An electron in a layer with a magnetic field: local-energy bounds

In effective atomic units, H = −½ d²/dz² + ½z² acts in the 1D continuum region 0 < z < 2, with ψ = 0 on both walls. A magnetic field B = 1 lies in the plane of the walls, and the momentum along them centres its parabola at z = 0. Bound E, the lowest level, from both sides.

Bounds, including intermediate ones, are rounded outwards (lower ones down, upper ones up). Gaps and shortfalls come from the printed numbers.

Since ½z² ≥ 0, and the lowest level without it is at least 1.233, E ≥ 1.233.

Put z = 2x and write ψ = f(x). On 0 < x < 1,
  Hf = [−f″ + 16x² f]/8.
The boundary conditions are f(0) = 0 and f(1) = 0. If f > 0 inside, E lies between the extremes of the local energy e = Hf/f (Barta). For e to stay finite, f needs f″(0) = 0 and f″(1) = 0.

Degree 4 allows:
  f = x(1 − x)(1 + x − x²) = x − 2x³ + x⁴,
  f′ = 1 − 6x² + 4x³,
  f″ = −12x + 12x²,
  8·Hf = 12x − 12x² + 16x³ − 32x⁵ + 16x⁶,
  e = (3 + 4x² + 4x³ − 4x⁴)/(2 + 2x − 2x²).
Expand both polynomials in x^j(1 − x)^(4 − j):
j | numerator | denominator | ratio
0 | 3 | 2 | 1.50
1 | 12 | 10 | 1.20
2 | 22 | 16 | 1.38
3 | 24 | 10 | 2.40
4 | 7 | 2 | 3.50
The denominators are positive, so f has no other zero and e is a weighted mean of the ratios. Rows 1 and 4 prove 1.20 ≤ E ≤ 3.50.

Degree 7 does better:
  f = x(1 − x)(3 + 3x − 4x² − 5x³ + 7x⁴ − 2x⁵) = 3x − 7x³ − x⁴ + 12x⁵ − 9x⁶ + 2x⁷,
  f′ = 3 − 21x² − 4x³ + 60x⁴ − 54x⁵ + 14x⁶,
  f″ = −42x − 12x² + 240x³ − 270x⁴ + 84x⁵,
  8·Hf = 42x + 12x² − 192x³ + 270x⁴ − 196x⁵ − 16x⁶ + 192x⁷ − 144x⁸ + 32x⁹,
  e = (21 + 27x − 69x² + 66x³ − 32x⁴ − 40x⁵ + 56x⁶ − 16x⁷)/(12 + 12x − 16x² − 20x³ + 28x⁴ − 8x⁵).
Expand both polynomials in x^j(1 − x)^(7 − j):
j | numerator | denominator | ratio
0 | 21 | 12 | 1.750
1 | 174 | 96 | 1.813
2 | 534 | 308 | 1.734
3 | 861 | 500 | 1.722
4 | 817 | 448 | 1.824
5 | 416 | 228 | 1.825
6 | 108 | 64 | 1.688
7 | 13 | 8 | 1.625
Rows 7 and 5 prove 1.625 ≤ E ≤ 1.825. Subdivision sharpens that to 1.625 ≤ E ≤ 1.775, with e least at x = 1.

The next level is Δ ≈ 3.82 higher. Polynomials fitted to flatten e about a numerical solution's energy, checked exactly, give:
degree | lower | upper | gap/Δ | seconds
6 | 1.64 | 1.92 | 0.073 | 0.009
8 | 1.756 | 1.775 | 0.0050 | 0.01
10 | 1.76449 | 1.76515 | 1.7e-4 | 0.01
12 | 1.764806 | 1.764827 | 5.5e-6 | 0.02
15 | 1.764816401 | 1.764816477 | 2.0e-8 | 0.03

At E ≈ 1.765 the eigenfunction's series begins x − 2.35x³ + 2.46x⁵, and f/3 begins x − 2.33x³ − 0.333x⁴ + 4x⁵. The printed f of degree 7 has ⟨z⟩ ≈ 0.9326, against 0.9330 for the eigenfunction (both uncertified). Its bounds are 0.039 Δ apart, while its mean energy is only 2.6e-6 Δ above E (from unrounded values). The comparison bound falls short of the best upper bound by 0.14 Δ (potential's minimum).

The lowest level of H + gz is concave in g, with slope ⟨z⟩. Local-energy bounds put it above 1.7741434 at g = 0.01, above 1.7554828 at g = −0.01 and below 1.7648165 at g = 0. The two chords give 0.93269 ≤ ⟨z⟩ ≤ 0.93337.